Freezing one spin at a time: a lower bound for a ring of 9 sites with bonds to first and second neighbours in the Hubbard model

The nine sites have one orbital each, and the 18 bonds are 1–2–…–9, 1–3, 1–8, 1–9, 2–4, 2–9, 3–5, 4–6, 5–7, 6–8 and 7–9. The Hamiltonian is H = −t Σ hᵢⱼ + U Σ nᵢ↑nᵢ↓, where hᵢⱼ = Σσ (c†ᵢσ cⱼσ + h.c.) hops along a bond. Here t = 1 and U = 4, so energies are in units of t.

We bound E₀, the lowest energy of this finite lattice model with eight electrons, from below using only 9×9 matrices.

Bounds are rounded outwards (lower ones down, upper ones up), unless marked “about”. Percentages come from the printed numbers.

The one-electron levels are −4, −1.879 (twice), 0.347 (twice), 1.532 (twice) and 2 (twice), so eight free electrons leave an open shell, with two in the two orbitals at 0.347. Minimizing the one-body part and the interaction separately gives about −14.82. From above, the best determinant found, with Sᶻ = 1, gives −8.194 and a Lanczos vector of spin 1 over 15,876 determinants gives E₀ ≤ −9.490, a correlation energy of 1.296.

Every multiplet has a state with four electrons of each spin. Write H = H↑ + H↓, where H↑ has the up spins' one-body terms and half of the interaction. The down electrons don't move in H↑ (a Falicov–Kimball model), so its minimum is found by freezing them on four sites, raising those by 2, and filling the lowest four levels. H↓ has the same minimum. There are 126 patterns, in 10 symmetry classes, and all were bounded in interval arithmetic in <0.01 s. A bond is cut if just one of its ends holds a frozen electron.

frozen on | equivalent patterns | bonds cut | moving electrons there | energy ≥
{1, 3, 4, 6} | 9 | 10 | 0.84 | −5.0455
{1, 2, 4, 7} | 18 | 12 | 0.78 | −5.0355
{1, 2, 4, 5} | 9 | 10 | 0.86 | −5.0265
{1, 2, 4, 6} | 18 | 10 | 0.82 | −5.0234
{1, 2, 5, 7} | 9 | 12 | 0.76 | −5.0012
{1, 2, 3, 5} | 18 | 8 | 0.90 | −4.9857
{1, 2, 3, 4} | 9 | 6 | 1.03 | −4.9623
{1, 2, 3, 6} | 18 | 10 | 0.90 | −4.9514
{1, 2, 5, 6} | 9 | 12 | 0.93 | −4.8406
{1, 3, 5, 7} | 9 | 10 | 0.90 | −4.7600

With {1, 3, 4, 6} frozen, the filled levels are −3.344, −1.253, −1.179 and 0.731, and the next is 1.480. Before rounding, the filled levels add up to the table's first energy, so E₀ ≥ 2×(−5.0455) = −10.0910. That closes 89% of the distance from −14.82 to the upper bound and leaves 46% of the correlation energy. A term Σ wᵢ(nᵢ↑ − nᵢ↓) can be moved from one half to the other, but all sites are equivalent and the bound is concave in w, so that gains nothing. For other U and electron numbers N the same steps give:

U | N | a lowest pattern at w = 0 | bonds cut | E₀ ≥ | E₀ ≤ (determinant)
−4 | 8 | {1, 2, 5, 7} | 12 | −24.613 | −22.670
0.5 | 8 | {1, 2, 3, 4} | 6 | −14.113 | −13.989
2 | 8 | {1, 2, 3, 4} | 6 | −12.169 | −11.489
8 | 8 | {1, 2, 5, 7} | 12 | −7.874 | −5.326
16 | 8 | {1, 2, 5, 7} | 12 | −6.061 | −3.675
4 | 2 | {1} | 4 | −7.702 | −7.555
4 | 4 | {1, 2} | 6 | −11.070 | −10.425
4 | 6 | {1, 4, 7} | 12 | −12.771 | −11.517
4 | 10 | {1, 2, 3, 6, 7} | 12 | −5.692 | −3.639
4 | 12 | {1, 2, 3, 4, 6, 8} | 8 | 2.219 | 4.088
4 | 14 | {1, 2, 3, 4, 5, 6, 8} | 6 | 12.577 | 12.936